Freezing one spin at a time: a lower bound for a 16-site piece of the square lattice in the Hubbard model

The sites, with one orbital each, lie on a square grid:

 1   2       3
 4   5   6   7   8
     9      10  11
    12  13  14
    15  16

The 19 nearest-neighbour bonds are 1–2, 4–5–6–7–8, 10–11, 12–13–14, 15–16, 1–4, 2–5, 3–7, 5–9, 7–10, 8–11, 9–12, 10–14, 12–15 and 13–16. The Hamiltonian is H = −t Σ hᵢⱼ + U Σ nᵢ↑nᵢ↓, where hᵢⱼ = Σσ (c†ᵢσ cⱼσ + h.c.) hops along a bond. Here t = 1 and U = 8, so energies are in units of t.

We bound E₀, the lowest energy of this finite lattice model with 14 electrons, from below using only 16×16 matrices.

Bounds are rounded outwards (lower ones down, upper ones up), unless marked “about”. Gaps and percentages come from the printed numbers.

The one-electron levels are ±2.571, ±2.225, ±2.167, ±1.180, ±0.808, ±0.776, ±0.308 and 0 (twice), so 14 free electrons close a shell below a gap of 0.308. Minimizing the one-body part and the interaction separately gives about −20.07. From above, the best determinant found, which breaks spin symmetry with |n↑ − n↓| up to 0.96, gives −6.708 and a matrix-product state of bond dimension 200 gives E₀ ≤ −8.874, a correlation energy of 2.166.

Every multiplet has a state with seven electrons of each spin. Write H = H↑ + H↓, where H↑ has the up spins' one-body terms and half of the interaction. The down electrons don't move in H↑ (a Falicov–Kimball model), so its minimum is found by freezing them on seven sites, raising those by 4, and filling the lowest seven levels. H↓ has the same minimum. There are 11,440 patterns, in 8,437 symmetry classes, and all were bounded in interval arithmetic in 0.4 s. These are the lowest eight and the highest two. A bond is cut if just one of its ends holds a frozen electron.

frozen on | equivalent patterns | bonds cut | moving electrons there | energy ≥
{2, 3, 4, 6, 8, 9, 15} | 1 | 13 | 0.41 | −5.6692
{1, 2, 3, 4, 6, 9, 14} | 1 | 9 | 0.32 | −5.6570
{2, 3, 4, 6, 8, 9, 11} | 1 | 11 | 0.38 | −5.6354
{2, 3, 4, 6, 9, 15, 16} | 1 | 11 | 0.38 | −5.6264
{2, 3, 4, 6, 8, 10, 15} | 1 | 14 | 0.45 | −5.5974
{2, 3, 4, 6, 9, 12, 16} | 1 | 12 | 0.42 | −5.5893
{2, 3, 4, 6, 8, 13, 15} | 1 | 14 | 0.45 | −5.5812
{2, 3, 4, 6, 8, 10, 14} | 1 | 12 | 0.42 | −5.5783
{2, 5, 6, 7, 10, 13, 14} | 2 | 8 | 0.34 | −4.0459
{1, 5, 7, 11, 12, 14, 16} | 1 | 19 | 0.67 | −3.8463

With {2, 3, 4, 6, 8, 9, 15} frozen, the filled levels are −2.140, −1.684, −1.075, −0.403, −0.178, −0.166 and −0.024, and the next is 1.043. Before rounding, the filled levels add up to the table's first energy, so E₀ ≥ 2×(−5.6692) = −11.3384. That closes 78% of the distance from −20.07 to the upper bound and leaves 114% of the correlation energy.

Nothing yet makes the frozen and the moving electrons share one density, as the two spins do at Sᶻ = 0 in any multiplet. Adding Σ wᵢ(nᵢ↑ − nᵢ↓) to H↑ and subtracting it from H↓ leaves H unchanged, and keeps the halves mirror images. A moving electron now pays wᵢ and a frozen one −wᵢ. The table gives mean densities per spin and site for the pattern above, each rounded on its own, and tuned values of w, with w₁ = 0.

equivalent sites | frozen | moving | trial state | w
1 | 0 | 0.92 | 0.48 | 0
2, 4 | 1 | 0.07 | 0.47 | −0.02
3 | 1 | 0.04 | 0.47 | −0.08
5 | 0 | 0.87 | 0.39 | 0.16
6 | 1 | 0.07 | 0.41 | 0
7 | 0 | 0.81 | 0.41 | 0.16
8 | 1 | 0.05 | 0.46 | −0.01
9 | 1 | 0.07 | 0.44 | 0.01
10 | 0 | 0.44 | 0.39 | 0.07
11 | 0 | 0.79 | 0.45 | −0.01
12 | 0 | 0.82 | 0.44 | 0.07
13 | 0 | 0.44 | 0.39 | 0.07
14 | 0 | 0.68 | 0.41 | 0.02
15 | 1 | 0.05 | 0.46 | 0
16 | 0 | 0.80 | 0.46 | −0.01

lowest patterns now | bonds cut | filled levels' sum ≥ | Σw over the pattern | energy ≥
{1, 2, 7, 8, 10, 12, 15} | 10 | −4.9622 | 0.27 | −5.2322
{2, 4, 5, 10, 11, 12, 15} | 10 | −4.9796 | 0.25 | −5.2296
{1, 2, 5, 9, 10, 11, 15} | 9 | −5.0173 | 0.21 | −5.2273
{1, 2, 7, 8, 12, 13, 15} | 10 | −4.9572 | 0.27 | −5.2272
{3, 6, 8, 10, 13, 14, 15} | 11 | −5.1557 | 0.07 | −5.2257
{3, 6, 7, 11, 13, 14, 15} | 10 | −5.0633 | 0.16 | −5.2233

So E₀ ≥ 2×(−5.2322) = −10.4644, and the gap shrinks by 35%, to 73% of the correlation energy. For other U and electron numbers N the same steps give:

U | N | a lowest pattern at w = 0 | bonds cut | E₀ ≥ | with tuned w | E₀ ≤ (determinant)
−4 | 14 | {1, 5, 7, 11, 12, 14, 16} | 19 | −39.459 | −38.891 | −36.326
0.5 | 14 | {2, 3, 4, 8, 10, 13, 15} | 15 | −18.895 | −18.608 | −18.481
2 | 14 | {2, 3, 4, 6, 8, 10, 15} | 14 | −16.142 | −15.534 | −14.056
4 | 14 | {2, 3, 4, 6, 8, 10, 15} | 14 | −13.803 | −13.003 | −10.016
16 | 14 | {1, 2, 3, 4, 6, 9, 14} | 9 | −9.830 | −8.972 | −5.400
8 | 8 | {3, 8, 11, 16} | 5 | −14.534 | −13.638 | −10.448
8 | 10 | {1, 2, 3, 8, 11} | 5 | −14.796 | −13.903 | −9.970
8 | 12 | {2, 3, 8, 11, 15, 16} | 7 | −13.869 | −12.749 | −8.559
8 | 16 | {2, 4, 6, 8, 9, 10, 13, 15} | 18 | −7.353 | −7.353 | −4.586
8 | 18 | {1, 5, 7, 10, 11, 12, 13, 14, 16} | 13 | 4.661 | 5.535 | 9.292
8 | 20 | {1, 2, 5, 6, 7, 9, 10, 12, 13, 14} | 7 | 18.131 | 19.251 | 23.422